Bound states of a network with nine attractive vertices and four leads

The wires are AB, AD, BC, BI, CE, CF, FG, FH, GJ, HI, JK of length 1. Half-infinite leads start at E, G and I (two of them). A continuous ψ has the energy ∫ψ′² + Σαψ(vertex)², with α = −2 at A, B, C, D, E, F and H; α = −1 at G and J; α = 0 at I and K. Count the levels λ = −κ² below the continuum, and bound them.

Bounds on λ and κ are rounded outwards (lower ones down, upper ones up), and for the supersolution κ coth κℓ is rounded down and κ/sinh κℓ up. Percentages and factors come from the printed bounds, and are rounded up.

For given vertex values, named after the vertices, the least energy is approached with ψ linear on the wires and nearly constant on the leads:

B² + C² − D² − E² + F² + G² + 2I² + J² + K² − 2AB − 2AD − 2BC − 2BI − 2CE − 2CF − 2FG − 2FH − 2GJ − 2HI − 2JK
= −(D + A)² + (A − B)² − (E + C)² + (K − J)² + 2(C − B/2 − F/2)² − (1/2)(B + F + 2I)² + (G − F − J)² − (J + F)² + (F − H + I)² − H² + 3I².

With five negative squares, there are exactly five negative levels.

Cutting every wire at its midpoint lowers all levels, and forcing ψ = 0 at a vertex's neighbours raises the lowest. Either way, each attractive vertex is left at the centre of a star, whose κ solves one equation.

vertex | cut star | pinned star
A, H | κ[2 tanh(κ/2)] = 2, κ ≤ 1.544 | unbound: Σ1/ℓ = 2 ≥ 2
B, C, F | κ[3 tanh(κ/2)] = 2, κ ≤ 1.223 | unbound: Σ1/ℓ = 3 ≥ 2
D | κ[tanh(κ/2)] = 2, κ ≤ 2.4 | κ[coth(κ)] = 2, κ ≥ 1.91
E | κ[1 + tanh(κ/2)] = 2, κ ≤ 1.279 | κ[1 + coth(κ)] = 2, κ ≥ 0.796
G | κ[1 + 2 tanh(κ/2)] = 1, κ ≤ 0.624 | unbound: Σ1/ℓ = 2 ≥ 1
J | κ[2 tanh(κ/2)] = 1, κ ≤ 1.044 | unbound: Σ1/ℓ = 2 ≥ 1

So −5.76 ≤ λ₁ ≤ −3.64.

For given vertex values, the least energy plus κ²∫ψ² is a quadratic form. Its matrix Q has the diagonal α + κ×(leads) + Σκ coth κℓ and the off-diagonals −κ/sinh κℓ. At κ = 2.07, (κ coth κℓ, κ/sinh κℓ) is (2.136, 0.531) for ℓ = 1. Rounded down and applied to (5, 1, 1, 20, 1, 1, 1, 1, 1, 1, 1), Q gives

A: 2.272×5 − 0.531×(1 + 20) = 0.209
B: 4.408×1 − 0.531×(5 + 1 + 1) = 0.691
C: 4.408×1 − 0.531×(1 + 1 + 1) = 2.815
D: 0.136×20 − 0.531×5 = 0.065
E: 2.206×1 − 0.531×1 = 1.675
F: 4.408×1 − 0.531×(1 + 1 + 1) = 2.815
G: 5.342×1 − 0.531×(1 + 1) = 4.28
H: 2.272×1 − 0.531×(1 + 1) = 1.21
I: 8.412×1 − 0.531×(1 + 1) = 7.35
J: 3.272×1 − 0.531×(1 + 1) = 2.21
K: 2.136×1 − 0.531×1 = 1.605

Such a positive vector with no negative row (a supersolution) makes Q positive semidefinite, so λ₁ ≥ −4.2849. In general Q has one negative pivot for each level below −κ². Take the pivots from A to K.

At κ = 2.062 they are 2.26, 4.26, 4.32, 0.00024, 2.11, 4.30, 5.26, 2.19, 7.08, 3.21, 2.04, and at 2.061 the negative one is D's −0.00091, so −4.2519 ≤ λ₁ ≤ −4.2477.
At κ = 1.161 they are 0.827, 1.45, 1.79, −1.90, 0.232, 1.39, 2.52, 0.274, 0.512, 0.692, 0.474, and at 1.16 the negative ones are D's −1.9 and K's −1.1, so −1.3480 ≤ λ₂ ≤ −1.3456.
At κ = 0.945 they are 0.563, 0.513, 0.385, −18.6, −0.350, 2.22, 2.17, 0.172, 0.679, 0.655, 0.138, and at 0.944 the negative ones are D's −20, E's −0.35 and K's −0.029, so −0.8931 ≤ λ₃ ≤ −0.8911.
At κ = 0.638 they are 0.264, −1.91, 1.85, 0.136, −5.61, 1.18, 1.16, −0.957, 3.61, 0.773, 0.00080, and at 0.637 the negative ones are B's −1.9, E's −5.8, H's −0.96 and K's −0.0030, so −0.4071 ≤ λ₄ ≤ −0.4057.
At κ = 0.443 they are 0.129, −6.06, 1.35, −0.502, 0.190, −0.573, 3.21, 0.931, −2.30, 0.885, 0.0057, and at 0.442 the negative ones are B's −6.1, D's −0.50, F's −0.63, I's −2.5 and K's −0.017, so −0.19625 ≤ λ₅ ≤ −0.19536.

Against those upper bounds, κ² of the deepest cut stars overstates the binding energies by at most 36%, 78%, a factor of 2.7, a factor of 4.1 and a factor of 7.7, and the supersolution, with κ set just above the numerical ground state's, overstates the first by at most 0.88%.

With R the inverse of the zero-energy form's matrix, changing one α by −1/Rᵥᵥ makes that form singular, and a level passes through zero.

vertex | α | Rᵥᵥ | the count becomes
A | −2 | −2/3 | 4 for α ≥ −1/2
B | −2 | −5/3 | 4 for α ≥ −7/5
C | −2 | 1/3 | 6 for α < −5
D | −2 | −5/3 | 4 for α ≥ −7/5
E | −2 | −2/3 | 4 for α ≥ −1/2
F | −2 | 1/3 | 6 for α < −5
G | −1 | 0 | 5 for every α
H | −2 | −1 | 4 for α ≥ −1
I | 0 | 1/3 | 6 for α < −3
J | −1 | −2/3 | 4 for α ≥ 1/2
K | 0 | 1/3 | 6 for α < −3